Tsirelson's bound for a Bell operator with 6 + 4 observables

Hermitian operators Aᵢ on one system and Bⱼ on another all square to 1. Let E₀ be the least mean of H over all such operators and all states. Does the bound for numbers ±1 still hold?
  (a) H = A₁(B₁ + 2B₂ + B₃ + 2B₄) + A₂(B₁ − 3B₂ + B₃ − 3B₄) + A₃(3B₂ − 3B₃) + A₄(B₂ + 2B₃ + 3B₄) + A₅(2B₂ − 2B₄) + A₆(2B₃ − 3B₄)
  (b) H = A₁(B₁ + B₂ + B₃ + B₄) + A₂(B₁ + 2B₂ − B₃ + 2B₄) + A₃(B₂ − B₃) + A₄(B₂ + B₃ + B₄) + A₅(2B₂ − 2B₄) + A₆(B₃ − 2B₄)
  (c) H = A₁(B₁ + B₂ + B₃ + B₄) + A₂(2B₁ − 2B₂ + B₃ + 2B₄) + A₃(B₂ + 2B₃) + A₄(2B₂ + B₃ − 2B₄) + A₅(2B₂ − B₄) + A₆(B₃ − 2B₄)

Bounds are rounded outwards (lower ones down, upper ones up). Percentages come from the rounded numbers as printed.

(a) Write H = Σ AᵢCᵢ. With numbers ±1, the best A's give −Σ|Cᵢ|, and B₁ = 1 loses nothing. The signs of the B's give Σ|Cᵢ| = 17 for ++++, 13 for +++−, 23 for ++−+, 15 for ++−−, 19 for +−++, 23 for +−+−, 9 for +−−+, 17 for +−−−. So classically H ≥ −23.

For operators, with braces for anticommutators,
  C₁² = 10 + 2{B₁, B₂} + {B₁, B₃} + 2{B₁, B₄} + 2{B₂, B₃} + 4{B₂, B₄} + 2{B₃, B₄}
  C₂² = 20 − 3{B₁, B₂} + {B₁, B₃} − 3{B₁, B₄} − 3{B₂, B₃} + 9{B₂, B₄} − 3{B₃, B₄}
  C₃² = 18 − 9{B₂, B₃}
  C₄² = 14 + 2{B₂, B₃} + 3{B₂, B₄} + 6{B₃, B₄}
  C₅² = 8 − 4{B₂, B₄}
  C₆² = 13 − 6{B₃, B₄}
Weights are chosen roughly in proportion to 1/√⟨Cᵢ²⟩ at a numerical minimum of ⟨H⟩. The anticommutators cancel or fit into squares: W = 2C₁² + C₂² + C₃² + 2C₄² + 5C₅² + 2C₆² = 152 + {B₁, B₂} + 3{B₁, B₃} + {B₁, B₄} − 4{B₂, B₃} + 3{B₂, B₄} + {B₃, B₄} = 168 − [(1/3)(3B₁ − B₂ − 3B₃ − B₄)² + (1/2)(3B₂ + 2B₃ − 2B₄)² + (1/6)(B₂ − 2B₄)²] ≤ 168. As ⟨AᵢCᵢ⟩² ≤ ⟨Cᵢ²⟩, Cauchy–Schwarz gives ⟨H⟩² ≤ (1/2 + 1 + 1 + 1/2 + 1/5 + 1/2)·168 = 3108/5, and E₀ ≥ −24.9320.

In a singlet, spin components along unit vectors a and b have the mean product −a·b, so an Aᵢ along Cᵢ gives minus its length. With Pauli matrices Z and X, take B₁ = Z, B₂ = X, B₃ = (3/5)Z − (4/5)X, B₄ = (3/5)Z + (4/5)X. Then
  C₁ = (14/5)Z + (14/5)X, of length 14√2/5
  C₂ = −(1/5)Z − (31/5)X, of length √962/5
  C₃ = −(9/5)Z + (27/5)X, of length 9√10/5
  C₄ = 3Z + (9/5)X, of length 3√34/5
  C₅ = −(6/5)Z + (2/5)X, of length 2√10/5
  C₆ = −(3/5)Z − 4X, of length √409/5
and ⟨H⟩ ≤ −24.6633, which breaks the classical bound.

Hence −24.9320 ≤ E₀ ≤ −24.6633, a gap of 16% of the trial state's violation of the classical bound (24.6633 − 23 = 1.6633).

(b) The signs of the B's give Σ|Cᵢ| = 12 for ++++, 10 for +++−, 14 for ++−+, 10 for ++−−, 10 for +−++, 10 for +−+−, 10 for +−−+, 8 for +−−−. So classically H ≥ −14.

For operators,
  C₁² = 4 + {B₁, B₂} + {B₁, B₃} + {B₁, B₄} + {B₂, B₃} + {B₂, B₄} + {B₃, B₄}
  C₂² = 10 + 2{B₁, B₂} − {B₁, B₃} + 2{B₁, B₄} − 2{B₂, B₃} + 4{B₂, B₄} − 2{B₃, B₄}
  C₃² = 2 − {B₂, B₃}
  C₄² = 3 + {B₂, B₃} + {B₂, B₄} + {B₃, B₄}
  C₅² = 8 − 4{B₂, B₄}
  C₆² = 5 − 2{B₃, B₄}
Then W = 2C₁² + C₂² + 4C₃² + 3C₄² + 3C₅² + 2C₆² = 69 + 4{B₁, B₂} + {B₁, B₃} + 4{B₁, B₄} − {B₂, B₃} − 3{B₂, B₄} − {B₃, B₄} = 82 − [(−B₁ + B₂ + B₃ + B₄)² + (1/2)(−3B₁ + 2B₂ + 2B₄)² + (1/2)B₁²] ≤ 82. So ⟨H⟩² ≤ (1/2 + 1 + 1/4 + 1/3 + 1/3 + 1/2)·82 = 1435/6, and E₀ ≥ −15.4651.

Take B₁ = Z, B₂ = Z, B₃ = X, B₄ = (3/5)Z − (4/5)X. Then
  C₁ = (13/5)Z + (1/5)X, of length √170/5
  C₂ = (21/5)Z − (13/5)X, of length √610/5
  C₃ = Z − X, of length √2
  C₄ = (8/5)Z + (1/5)X, of length √65/5
  C₅ = (4/5)Z + (8/5)X, of length 4√5/5
  C₆ = −(6/5)Z + (13/5)X, of length √205/5
and ⟨H⟩ ≤ −15.2264, which breaks the classical bound.

Hence −15.4651 ≤ E₀ ≤ −15.2264, a gap of 19% of the trial state's violation of the classical bound (15.2264 − 14 = 1.2264).

(c) The signs of the B's give Σ|Cᵢ| = 13 for ++++, 17 for +++−, 9 for ++−+, 11 for ++−−, 17 for +−++, 9 for +−+−, 19 for +−−+, 9 for +−−−. So classically H ≥ −19.

For operators,
  C₁² = 4 + {B₁, B₂} + {B₁, B₃} + {B₁, B₄} + {B₂, B₃} + {B₂, B₄} + {B₃, B₄}
  C₂² = 13 − 4{B₁, B₂} + 2{B₁, B₃} + 4{B₁, B₄} − 2{B₂, B₃} − 4{B₂, B₄} + 2{B₃, B₄}
  C₃² = 5 + 2{B₂, B₃}
  C₄² = 9 + 2{B₂, B₃} − 4{B₂, B₄} − 2{B₃, B₄}
  C₅² = 5 − 2{B₂, B₄}
  C₆² = 5 − 2{B₃, B₄}
Then W = 3C₁² + C₂² + 2C₃² + C₄² + 2C₅² + 2C₆² = 64 − {B₁, B₂} + 5{B₁, B₃} + 7{B₁, B₄} + 7{B₂, B₃} − 9{B₂, B₄} − {B₃, B₄} = 107 − [(1/7)(7B₁ + B₂ − 5B₃ − 7B₄)² + (1/2)(5B₂ − 2B₃ + 4B₄)² + (1/70)(−9B₂ + 10B₃)² + (1/5)B₂²] ≤ 107. So ⟨H⟩² ≤ (1/3 + 1 + 1/2 + 1 + 1/2 + 1/2)·107 = 2461/6, and E₀ ≥ −20.2526.

Take B₁ = Z, B₂ = −(3/5)Z − (4/5)X, B₃ = −X, B₄ = (4/5)Z + (3/5)X. Then
  C₁ = (6/5)Z − (6/5)X, of length 6√2/5
  C₂ = (24/5)Z + (9/5)X, of length 3√73/5
  C₃ = −(3/5)Z − (14/5)X, of length √205/5
  C₄ = −(14/5)Z − (19/5)X, of length √557/5
  C₅ = −2Z − (11/5)X, of length √221/5
  C₆ = −(8/5)Z − (11/5)X, of length √185/5
and ⟨H⟩ ≤ −20.1007, which breaks the classical bound.

Hence −20.2526 ≤ E₀ ≤ −20.1007, a gap of 14% of the trial state's violation of the classical bound (20.1007 − 19 = 1.1007).